Bounds on the lowest ²Σ⁺ and ⁴Σ⁺ levels of LiHeH₂⁴⁺ (line, R = 1.25 bohr)

Three electrons move in the continuum around fixed nuclei: He, H(1), Li and H(2) lie on a line in that order, with spacing R, where R = 1.25. In atomic units Ĥ = h₁ + h₂ + h₃ + 1/r₁₂ + 1/r₁₃ + 1/r₂₃, with h = −∇²/2 − 2/r_He − 1/r_H(1) − 3/r_Li − 1/r_H(2). Energies omit the nuclear repulsion, 2/1.25 + 2·3/1.25 + 1/2.5 + 6/2.5 + 2/3.75 ≈ 9.733. The point group is C∞v, of whose rotations about the z axis only multiples of 45° are used to sort the states. In each of the sectors ²Σ⁺ (totally symmetric) and ⁴Σ⁺, the levels are E₀ ≤ E₁ ≤ …, with each multiplet counted once. Enclose E₀.

Bounds are rounded outwards (lower ones and ρ down, upper ones up). Percentage gaps come from the printed numbers.

The simplest bound unites the centres. With the hydrogen-like g_A = −∇²/2 − 7/r_A, h = (2/7)g_He + (1/7)g_H(1) + (3/7)g_Li + (1/7)g_H(2), so dropping the repulsion and filling each g's shells gives at least −55.125 for doublets (1s² 2s) and −36.75 for quartets (1s 2s 2p). The states of h below −1.16 are counted by the eigenvalues above 1 of its Birman–Schwinger kernel. Expanding that in 2024 Sturmians, with a bound on the rest, shows that eigenvalue number 29 is at most 0.978, so there are only 28: 10×σ + 5×π + 3×δ + φ. Gaussian orbitals |i⟩ approximate those, and 2×π + 4×σ more allow for correlation. Bounds on their residuals prove h ≥ Σ eᵢ|i⟩⟨i| − 1.16(1 − P), where P projects on all 36. These are the main ones used below, with their radius about the centre of charge, their mean inverse distance from each kind of centre (which shows where they sit) and their e:

orbital | √⟨r²⟩ | ⟨1/r_He⟩ | ⟨1/r_H(1)⟩ | ⟨1/r_Li⟩ | ⟨1/r_H(2)⟩ | e
1σ | 0.902 | 0.41 | 0.83 | 2.99 | 0.79 | −6.915
2σ | 1.55 | 1.56 | 1.21 | 0.60 | 0.35 | −4.534
3σ | 1.63 | 1.05 | 0.99 | 0.81 | 0.73 | −3.603
4σ | 1.95 | 0.52 | 0.63 | 1.00 | 1.05 | −3.114
1π | 1.5 | 0.44 | 0.71 | 0.88 | 0.56 | −3.110
5σ | 2.2 | 0.47 | 0.73 | 0.57 | 0.56 | −2.317
1δ | 2.3 | 0.38 | 0.49 | 0.50 | 0.39 | −1.917
1φ | 3.3 | 0.30 | 0.34 | 0.34 | 0.29 | −1.276

Without repulsion a configuration has its bare energy, the sum of its e. Bazley's projection restores part of the repulsion: by Cauchy–Schwarz, 1/r₁₂ is at least the operator that is (Q r₁₂ Q)⁻¹ on a set Q of orbital pairs and 0 elsewhere. One use of it is to split Ĥ into pairs, as half the sum of hᵢ + hⱼ + 2/rᵢⱼ. Each term is then above −10.474 (³Σ⁺) as a triplet and −10.901 (¹Σ⁺) as a singlet. That gives (3/4)(−10.474 − 10.901) ≥ −16.032 for doublets, which have on average 3/2 pairs of each kind, and (3/2)(−10.474) ≥ −15.711 for quartets, whose three pairs are all triplets. With the three projected repulsions kept together, a state with an electron outside P is only known to lie above the other two electrons' bound plus that electron's −1.16. That is a ceiling on the bounds, at −12.261 − 1.16 = −13.421 for doublets and −10.942 − 1.16 = −12.102 for quartets. With all pairs in Q, the sectors with the lowest bounds are:

sector | lowest configuration | bare | configurations | E₀ ≥
²Σ⁺ | (1σ)² 2σ | −6.915 − 6.915 − 4.534 = −18.364 | 1928 | −15.801
²Π | (1σ)² 1π | −6.915 − 6.915 − 3.110 = −16.940 | 2601 | −14.055
²Δ | (1σ)² 1δ | −6.915 − 6.915 − 1.917 = −15.747 | 1903 | ceiling
²Φ | (1σ)² 1φ | −6.915 − 6.915 − 1.276 = −15.106 | 1279 | ceiling
⁴Σ⁺ | 1σ 2σ 3σ | −6.915 − 4.534 − 3.603 = −15.052 | 784 | −13.352
⁴Π | 1σ 2σ 1π | −6.915 − 4.534 − 3.110 = −14.559 | 1217 | −12.886
⁴Δ | 1σ 2σ 1δ | −6.915 − 4.534 − 1.917 = −13.366 | 867 | ceiling
⁴Σ⁻ | 1σ (1π)² | −6.915 − 3.110 − 3.110 = −13.135 | 574 | ceiling
⁴Φ | 1σ 2σ 1φ | −6.915 − 4.534 − 1.276 = −12.725 | 583 | ceiling

The next bare energies in ²Σ⁺ are (1σ)² 3σ at −17.433, (1σ)² 4σ at −16.944 and (1σ)² 5σ at −16.147. The next bare energies in ⁴Σ⁺ are 1σ 2σ 4σ at −14.563, 1σ 2σ 5σ at −13.766 and 1σ 3σ 4σ at −13.632. With Q limited to pairs of the lowest orbitals (44 s in all), the ceiling and the first two levels' bounds are:

orbitals | ²Σ⁺ ceiling | E₀ ≥ | E₁ ≥ | ⁴Σ⁺ ceiling | E₀ ≥ | E₁ ≥
2 | −13.620 | −16.064 | −16.032 | −12.135 | −14.579 | −14.090
3 | −13.614 | −16.014 | −15.569 | −12.116 | −14.071 | −13.482
4 | −13.564 | −15.961 | −14.722 | −12.112 | −13.442 | −13.270
8 | −13.557 | −15.953 | −14.715 | −12.112 | −13.441 | −13.270
12 | −13.554 | −15.945 | −14.696 | −12.109 | −13.424 | −13.066
18 | −13.536 | −15.925 | −14.651 | −12.107 | −13.397 | −13.040
28 | −13.534 | −15.921 | −14.641 | −12.106 | −13.389 | −13.033
32 | −13.512 | −15.897 | −14.597 | −12.103 | −13.367 | −13.021
36 | −13.421 | −15.801 | −14.494 | −12.102 | −13.352 | −12.990

For a normalized ψ of K symmetrized correlated Gaussians, λ = ⟨Ĥ⟩ is an upper bound and r = (Ĥ − λ)ψ is the residual. If λ < ρ ≤ E₁, then (Ĥ − E₀)(Ĥ − ρ) ≥ 0, which gives Temple's E₀ ≥ λ − ‖r‖²/(ρ − λ). Even with half its kinetic energy, h is certified to stay above −13.1. So with T the electrons' kinetic energy and any s > 0, Ĥ + c ≥ (T + s)/2 for c = 39.3 + s/2. Dividing the product by Ĥ + c discounts the residual's short wavelengths, and gives the weighted bound E₀ ≥ λ − μ(ρ + c)/(ρ − λ) for a certified μ ≥ 2⟨r|(T + s)⁻¹|r⟩. Both norms are rounded up far enough to cover the rounding of λ.

²Σ⁺ has ρ = −14.494, s = 10 and c = 44.3:

K | λ | ‖r‖² | μ | Temple's bound | weighted bound | seconds
4 | −15.385 | 32.5 | 0.309 | −51.9 | −25.722 | 0.1
8 | −15.525 | 23.2 | 0.138 | −38.1 | −19.515 | 0.3
16 | −15.603 | 15.9 | 0.0662 | −30.0 | −17.383 | 0.7
32 | −15.633 | 10.7 | 0.0211 | −25.03 | −16.186 | 2.3
64 | −15.642 | 6.09 | 0.00659 | −20.95 | −15.814 | 8.6
128 | −15.6452 | 3.14 | 0.00155 | −18.38 | −15.6854 | 32
256 | −15.64582 | 1.47 | 0.000331 | −16.93 | −15.65439 | 120

In the last row ρ − λ = 1.15182, so the weighted bound subtracts 0.000331·29.806/1.15182 ≤ 0.00857.

⁴Σ⁺ has ρ = −12.99, s = 10 and c = 44.3:

K | λ | ‖r‖² | μ | Temple's bound | weighted bound | seconds
4 | −12.879 | 23.8 | 0.280 | no bound | no bound | 0.2
8 | −13.090 | 24.0 | 0.282 | −253.1 | −101.385 | 0.3
16 | −13.232 | 17.2 | 0.118 | −84.4 | −28.499 | 0.6
32 | −13.285 | 11.7 | 0.0485 | −53.0 | −18.433 | 2.0
64 | −13.307 | 6.67 | 0.0153 | −34.4 | −14.819 | 6.5
128 | −13.313 | 3.55 | 0.00415 | −24.4 | −13.716 | 28
256 | −13.3152 | 2.04 | 0.000849 | −19.59 | −13.3970 | 110

In the last row ρ − λ = 0.3252, so the weighted bound subtracts 0.000849·31.31/0.3252 ≤ 0.0818.

Here are the lower bounds together. In brackets is each one's gap to the best upper bound, relative to the ionization energy (the ion's ground energy, from a separate trial function, less this level's upper bound: −12.120 + 15.645 = 3.525 for ²Σ⁺) and the mean electron repulsion (1.637 for ⁴Σ⁺).

method | ²Σ⁺ | ⁴Σ⁺
united centres | −55.125 (1120%) | −36.75 (1432%)
bare | −18.364 (77%) | −15.052 (106%)
pairs | −16.032 (11%) | −15.711 (146%)
Bazley, 36 orbitals | −15.801 (4.4%) | −13.352 (2.2%)
Temple | −16.93 (36%) | −19.59 (383%)
weighted | −15.65439 (0.24%) | −13.3970 (5.0%)
E₀ ∈ | [−15.65439, −15.64582] | [−13.352, −13.3152]

⁴Σ⁺ − ²Σ⁺ is in [2.29382, 2.33919], and the first row whose bound on ⁴Σ⁺ proves that order is "bare". Adding at least 9.733 for the centres puts ²Σ⁺ above −5.922, at least 3.300 above separated ground-state Li⁺ + He⁺ + H⁺ + H⁺ (at most −(3 − 5/16)² − 2 ≤ −9.222, by a screened 1s² trial function). Adding at least 9.733 for the centres puts ⁴Σ⁺ above −3.619, at least 3.381 above separated ground-state Li²⁺ + He⁺ + H + H⁺ (−9/2 − 2 − 1/2 = −7). The lowest doublet is ²Σ⁺, as the same methods give ²Π ≥ −14.055 and at least −13.421 in every other sector. The lowest quartet is ⁴Σ⁺, as the same methods give ⁴Π ≥ −12.886 and at least −12.102 in every other sector. The last trial functions have these means, which are not bounds (Σ runs over the electrons or their pairs, and equivalent centres are averaged):

state | kinetic energy | r₁₂ | Σ1/rᵢⱼ | Σ1/r_He | Σ1/r_H(1) | Σ1/r_Li | Σ1/r_H(2)
²Σ⁺ | 9.321 | 1.89 | 2.483 | 2.709 | 2.625 | 5.835 | 1.902
⁴Σ⁺ | 8.309 | 2.25 | 1.637 | 2.882 | 2.709 | 4.233 | 2.089